Three-index conditions on a few orbitals: MgBH₂ with B–H at 2.4 Å, (5e, 8o)

The model geometry is planar C2v, with these bond lengths in Å: Mg–B 2.34; each B–H 1.22. Angle: H1–B–H2 115°. From there B–H1 and B–H2 are set to 2.4 Å, the pieces moving rigidly. H is the Coulomb Hamiltonian of 5 electrons in the 8 natural orbitals of a ²A₁ CASSCF/cc-pVDZ solution, with 7 inner orbitals (5 a₁, 1 b₁, 1 b₂) kept full. This finite model is defined by its integrals in double precision, and its lower bounds say nothing about the continuum.

Orbitals (C2v labels; main atomic weights; outer means beyond the valence shells):
1 (a₁): σ(Mg–B, B–H); H 1s 41%, B 2p 33%
2 (b₂): σ(B–H); H 1s 61%, B 2p 37%
3 (a₁): σ*(Mg–B); Mg 3s 57%, Mg 3p 16%
4 (a₁): σ*(B–H); H 1s 42%, B 2p 41%
5 (b₂): σ*(B–H); B 2p 58%, H 1s 39%
6 (b₂): Mg 3p
7 (b₁): B 2pπ
8 (b₁): outer H p

The determinant Φ with occupations |22100000⟩ and unpaired spins up lies at −225.0755 hartree. E is H's lowest doublet eigenvalue, in millihartree (mEh) from there, and −E will be called the correlation energy. On which orbitals must T1 and T2′ be imposed to mend the DQG lower bound?

Energy bounds are rounded outwards (lower ones down, upper ones up). The gaps and percentages that follow come from the printed numbers.

⟨H⟩ is linear in the one- and two-electron density matrices (the moments), so its minimum under conditions that every state obeys is a lower bound, here certified in interval arithmetic. The minimizing moments are called the optimum. With annihilators a, occupations n = a†a and their total N, ⟨B†B⟩ ≥ 0 for any linear combination B of monomials aa (D), a†a† (Q) or a†a (G). For aaa (T1) or a†aa (T2), the three-electron terms cancel in ⟨B†B + BB†⟩ ≥ 0. T2′ is ⟨B†B + CC†⟩ ≥ 0, where C is of type a†aa and B adds single annihilators to it. With S_z = S = 1/2, the sum rules are ⟨X(N↑ − 3)⟩ = ⟨X(N↓ − 2)⟩ = ⟨XS₊⟩ = 0 for X = 1 or a†a.

Full CI (258 ²A₁ functions) gives a state Ψ with the leading weights |22100000⟩ 0.725, |11111000⟩ 0.079, |02120000⟩ 0.037, |20102000⟩ 0.032, |12110000⟩ 0.026, |20120000⟩ 0.023 and occupations 1.755, 1.725, 1.002, 0.289, 0.221, 0.005, 0.004, 0.000. Ψ proves E ≤ −127.997 and is numerically exact, so a lower bound's gap to that is its own slack. DQG gives E ≥ −133.53 in 0.7 s, a gap of 5.533 mEh, or 4.3% of the correlation energy.

Restricted to k orbitals, T1 and T2′ are matrices with one row for each operator, or C(2k,3) + 2k C(2k,2) + 2k rows. The DQG optimum, with (uncertified) occupations 1.739, 1.716, 1.002, 0.298, 0.228, 0.011, 0.006, 0.000, violates them by over 10⁻⁵ on 11 of the 28 pairs, 45 of the 56 triples and 70 of the 70 quadruples of orbitals. An eigenvalue is the least value of a condition's mean square over B with coefficients of norm 1. Each line below adds the conditions on one of the most violated sets to DQG, or on all sets of a size at once, as separate matrices.
orbitals | rows | lowest eigenvalue | E ≥ | DQG gap closed
{2,7} | 32 | −0.00056 | −133.52 | 0.2%
{3,7} | 32 | −0.00041 | −133.52 | 0.2%
{1,2,5} | 116 | −0.011 | −133.46 | 1.3%
{1,4,5} | 116 | −0.011 | −133.43 | 1.8%
{1,2,4} | 116 | −0.010 | −133.49 | 0.7%
{1,3,4,5} | 288 | −0.029 | −132.72 | 15%
{1,2,3,4} | 288 | −0.025 | −133.01 | 9.4%
{1,2,4,5} | 288 | −0.024 | −132.92 | 11%
{1,2,3,5} | 288 | −0.021 | −133.22 | 5.6%
all pairs | 896 | – | −133.51 | 0.4%
all triples | 6496 | – | −133.25 | 5.1%

Now grow the best of those quadruples, 1 [σ(Mg–B, B–H)], 3 [σ*(Mg–B)] and 4, 5 [σ*(B–H)], by adding each time the orbital that exposes the lowest eigenvalue. The DQG optimum violates T1 on the set. Take B₁ = a₅↑a₄↓a₄↑, B₂ = a₅↑a₁↓a₁↑ and B₃ = a₅↑a₄↑a₁↓ (braces are anticommutators).
rounded mean of | Ψ | DQG
{B₁†, B₁} = n₄↑n₄↓n₅↑ + (1−n₄↑)(1−n₄↓)(1−n₅↑) = 1 − n₄↑ − n₄↓ − n₅↑ + n₄↑n₄↓ + n₄↑n₅↑ + n₄↓n₅↑ | 0.743 | 0.750
{B₂†, B₂} = n₁↑n₁↓n₅↑ + (1−n₁↑)(1−n₁↓)(1−n₅↑) | 0.088 | 0.084
{B₃†, B₃} = n₁↓n₄↑n₅↑ + (1−n₁↓)(1−n₄↑)(1−n₅↑) | 0.012 | 0.005
{B₁†, B₂} = [n₅↑ + (1−n₅↑)]a†₄↑a†₄↓a₁↓a₁↑ = a†₄↑a†₄↓a₁↓a₁↑ | −0.185 | −0.207
{B₁†, B₃} = −[n₄↑n₅↑ − (1−n₄↑)(1−n₅↑)]a†₄↓a₁↓ = (1 − n₄↑ − n₅↑)a†₄↓a₁↓ | 0.053 | 0.073
{B₂†, B₃} = −[n₁↓n₅↑ − (1−n₁↓)(1−n₅↑)]a†₁↑a₄↑ = (1 − n₁↓ − n₅↑)a†₁↑a₄↑ | −0.002 | −0.005
For B = B₁ + 2B₂ − 4B₃, the last column gives ⟨B†B + BB†⟩ = 0.750 + 4×0.084 + 16×0.005 − 4×0.207 − 8×0.073 + 16×0.005 = −0.166, against 0.155 in Ψ.
The DQG optimum violates T2′ on the set. Take B₁ = a†₅↑a₅↓a₃↓ and B₂ = a†₅↑a₅↓a₄↓.
rounded mean of | Ψ | DQG
{B₁†, B₁} = n₃↓(1−n₅↑)n₅↓ + (1−n₃↓)n₅↑(1−n₅↓) = n₅↑ − n₃↓n₅↑ + n₃↓n₅↓ − n₅↑n₅↓ | 0.047 | 0.041
{B₂†, B₂} = n₄↓(1−n₅↑)n₅↓ + (1−n₄↓)n₅↑(1−n₅↓) | 0.018 | 0.008
{B₁†, B₂} = [(1−n₅↑)n₅↓ − n₅↑(1−n₅↓)]a†₃↓a₄↓ = −(n₅↑ − n₅↓)a†₃↓a₄↓ | −0.024 | −0.025
In the last column the cross term's size exceeds the Cauchy–Schwarz limit √(0.041×0.008) = 0.018. For B = B₁ + 2B₂, ⟨B†B + BB†⟩ = 0.041 + 4×0.008 − 4×0.025 = −0.027, against 0.023 in Ψ. With 288 rows on {1,3,4,5} (0.8 s), E ≥ −132.72: 15% of the DQG gap is closed.

Adding orbital 2, 6, 7 or 8 would expose an eigenvalue of −0.025, −0.0050, −0.0020 or −0.00005, so 2 [σ(B–H)] is next. The previous optimum violates T1 on the enlarged set. Take B₁ = a₅↑a₃↑a₁↓, B₂ = a₅↑a₁↓a₁↑ and B₃ = a₅↑a₂↓a₂↑.
rounded mean of | Ψ | optimum
{B₁†, B₁} = n₁↓n₃↑n₅↑ + (1−n₁↓)(1−n₃↑)(1−n₅↑) = 1 − n₁↓ − n₃↑ − n₅↑ + n₁↓n₃↑ + n₁↓n₅↑ + n₃↑n₅↑ | 0.0826 | 0.0960
{B₂†, B₂} = n₁↑n₁↓n₅↑ + (1−n₁↑)(1−n₁↓)(1−n₅↑) | 0.0880 | 0.0927
{B₃†, B₃} = n₂↑n₂↓n₅↑ + (1−n₂↑)(1−n₂↓)(1−n₅↑) | 0.0375 | 0.0316
{B₁†, B₂} = −[n₁↓n₅↑ − (1−n₁↓)(1−n₅↑)]a†₃↑a₁↑ = (1 − n₁↓ − n₅↑)a†₃↑a₁↑ | −0.0017 | −0.0084
{B₁†, B₃} = [n₅↑ + (1−n₅↑)]a†₁↓a†₃↑a₂↓a₂↑ = a†₁↓a†₃↑a₂↓a₂↑ | 0.0255 | 0.0291
{B₂†, B₃} = [n₅↑ + (1−n₅↑)]a†₁↑a†₁↓a₂↓a₂↑ = a†₁↑a†₁↓a₂↓a₂↑ | 0.0451 | 0.0489
For B = B₁ + 2B₂ − 3B₃, the last column gives ⟨B†B + BB†⟩ = 0.0960 + 4×0.0927 + 9×0.0316 − 4×0.0084 − 6×0.0291 − 12×0.0489 = −0.0438, against 0.0711 in Ψ.
The previous optimum violates T2′ on the enlarged set. Take B₁ = a†₂↓a₅↑a₃↑, B₂ = a†₂↓a₅↑a₁↑ and B₃ = a†₁↓a₅↑a₂↑.
rounded mean of | Ψ | optimum
{B₁†, B₁} = (1−n₂↓)n₃↑n₅↑ + n₂↓(1−n₃↑)(1−n₅↑) = n₂↓ − n₂↓n₃↑ − n₂↓n₅↑ + n₃↑n₅↑ | 0.0952 | 0.1060
{B₂†, B₂} = n₁↑(1−n₂↓)n₅↑ + (1−n₁↑)n₂↓(1−n₅↑) | 0.0942 | 0.1002
{B₃†, B₃} = (1−n₁↓)n₂↑n₅↑ + n₁↓(1−n₂↑)(1−n₅↑) | 0.0384 | 0.0318
{B₁†, B₂} = [(1−n₂↓)n₅↑ − n₂↓(1−n₅↑)]a†₃↑a₁↑ = −(n₂↓ − n₅↑)a†₃↑a₁↑ | 0.0105 | 0.0110
{B₁†, B₃} = [n₅↑ + (1−n₅↑)]a†₁↓a†₃↑a₂↓a₂↑ = a†₁↓a†₃↑a₂↓a₂↑ | 0.0255 | 0.0291
{B₂†, B₃} = −[n₅↑ + (1−n₅↑)]a†₁↑a†₁↓a₂↓a₂↑ = −a†₁↑a†₁↓a₂↓a₂↑ | −0.0451 | −0.0489
For B = B₁ − 2B₂ − 4B₃, the last column gives ⟨B†B + BB†⟩ = 0.1060 + 4×0.1002 + 16×0.0318 − 4×0.0110 − 8×0.0291 − 16×0.0489 = −0.0436, against 0.1188 in Ψ. With 580 rows on {1,2,3,4,5} (0.9 s), E ≥ −131.07: 44% of the DQG gap is closed.

Adding orbital 6, 7 or 8 would expose an eigenvalue of −0.0082, −0.0017 or −0.00010, so 6 [Mg 3p] is next. The previous optimum violates T1 on the enlarged set. Take B₁ = a₅↑a₃↑a₂↑, B₂ = a₅↑a₂↑a₁↑, B₃ = a₆↑a₃↑a₂↑ and B₄ = a₅↑a₄↑a₂↑.
rounded mean of | Ψ | optimum
{B₁†, B₁} = n₂↑n₃↑n₅↑ + (1−n₂↑)(1−n₃↑)(1−n₅↑) = 1 − n₂↑ − n₃↑ − n₅↑ + n₂↑n₃↑ + n₂↑n₅↑ + n₃↑n₅↑ | 0.03117 | 0.03012
{B₂†, B₂} = n₁↑n₂↑n₅↑ + (1−n₁↑)(1−n₂↑)(1−n₅↑) | 0.01412 | 0.01659
{B₃†, B₃} = n₂↑n₃↑n₆↑ + (1−n₂↑)(1−n₃↑)(1−n₆↑) | 0.00497 | 0.00501
{B₄†, B₄} = n₂↑n₄↑n₅↑ + (1−n₂↑)(1−n₄↑)(1−n₅↑) | 0.00181 | 0.00222
{B₁†, B₂} = −[n₂↑n₅↑ − (1−n₂↑)(1−n₅↑)]a†₃↑a₁↑ = (1 − n₂↑ − n₅↑)a†₃↑a₁↑ | −0.01838 | −0.01983
{B₁†, B₃} = [n₂↑n₃↑ − (1−n₂↑)(1−n₃↑)]a†₅↑a₆↑ = −(1 − n₂↑ − n₃↑)a†₅↑a₆↑ | −0.00080 | −0.00023
{B₁†, B₄} = [n₂↑n₅↑ − (1−n₂↑)(1−n₅↑)]a†₃↑a₄↑ = −(1 − n₂↑ − n₅↑)a†₃↑a₄↑ | −0.00446 | −0.00440
{B₂†, B₃} = −[n₂↑ + (1−n₂↑)]a†₁↑a†₅↑a₆↑a₃↑ = −a†₁↑a†₅↑a₆↑a₃↑ | 0.00113 | 0.00292
{B₂†, B₄} = −[n₂↑n₅↑ − (1−n₂↑)(1−n₅↑)]a†₁↑a₄↑ = (1 − n₂↑ − n₅↑)a†₁↑a₄↑ | 0.00146 | 0.00081
{B₃†, B₄} = [n₂↑ + (1−n₂↑)]a†₃↑a†₆↑a₅↑a₄↑ = a†₃↑a†₆↑a₅↑a₄↑ | −0.00027 | 0.00047
For B = 3B₁ + 4B₂ − 3B₃ + 5B₄, the last column gives ⟨B†B + BB†⟩ = 9×0.03012 + 16×0.01659 + 9×0.00501 + 25×0.00222 − 24×0.01983 + 18×0.00023 − 30×0.00440 − 24×0.00292 + 40×0.00081 − 30×0.00047 = −0.01845, against 0.07529 in Ψ.
The previous optimum violates T2′ on the enlarged set. Take B₁ = a†₅↑a₆↓a₂↓, B₂ = a†₁↑a₆↓a₁↓ and B₃ = a†₆↑a₆↓a₂↓.
rounded mean of | Ψ | optimum
{B₁†, B₁} = n₂↓(1−n₅↑)n₆↓ + (1−n₂↓)n₅↑(1−n₆↓) = n₅↑ − n₂↓n₅↑ + n₂↓n₆↓ − n₅↑n₆↓ | 0.08919 | 0.09207
{B₂†, B₂} = (1−n₁↑)n₁↓n₆↓ + n₁↑(1−n₁↓)(1−n₆↓) | 0.07370 | 0.07546
{B₃†, B₃} = n₂↓(1−n₆↑)n₆↓ + (1−n₂↓)n₆↑(1−n₆↓) | 0.00062 | 0.00067
{B₁†, B₂} = [n₆↓ + (1−n₆↓)]a†₁↑a†₂↓a₅↑a₁↓ = a†₁↑a†₂↓a₅↑a₁↓ | −0.00073 | 0.00131
{B₁†, B₃} = −[n₂↓n₆↓ − (1−n₂↓)(1−n₆↓)]a†₆↑a₅↑ = (1 − n₂↓ − n₆↓)a†₆↑a₅↑ | −0.00311 | −0.00636
{B₂†, B₃} = [n₆↓ + (1−n₆↓)]a†₁↓a†₆↑a₂↓a₁↑ = a†₁↓a†₆↑a₂↓a₁↑ | −0.00193 | −0.00630
For B = B₁ + B₂ + 11B₃, the last column gives ⟨B†B + BB†⟩ = 0.09207 + 0.07546 + 121×0.00067 + 2×0.00131 − 22×0.00636 − 22×0.00630 = −0.02730, against 0.12557 in Ψ. With 1,024 rows on {1,2,3,4,5,6} (2.3 s), E ≥ −128.962: 83% of the DQG gap is closed.

Adding orbital 7 or 8 would expose an eigenvalue of −0.0016 or −0.00022, so 7 [B 2pπ] is next. With 1,652 rows on {1,2,3,4,5,6,7} (4.0 s), E ≥ −128.604: 89% of the DQG gap is closed.

Orbital 8 [outer H p] comes last. With 2,496 rows on {1,2,3,4,5,6,7,8} (6.9 s), E ≥ −128.348: 94% of the DQG gap is closed, and 0.351 mEh (0.27% of the correlation energy) is left.

Leaving one orbital out loses part of the full gain, from DQG to T1 and T2′ on all orbitals:
orbital | occupation in Ψ | E ≥ | share of the full gain lost
1 [σ(Mg–B, B–H)] | 1.755 | −132.49 | 80%
2 [σ(B–H)] | 1.725 | −131.75 | 66%
3 [σ*(Mg–B)] | 1.002 | −131.88 | 68%
4 [σ*(B–H)] | 0.289 | −132.59 | 82%
5 [σ*(B–H)] | 0.221 | −131.93 | 69%
6 [Mg 3p] | 0.005 | −130.67 | 45%
7 [B 2pπ] | 0.004 | −128.901 | 11%
8 [outer H p] | 0.000 | −128.604 | 4.9%

So 6 of the 8 orbitals, with 41% of the rows, bring 88% of what all 8 gain.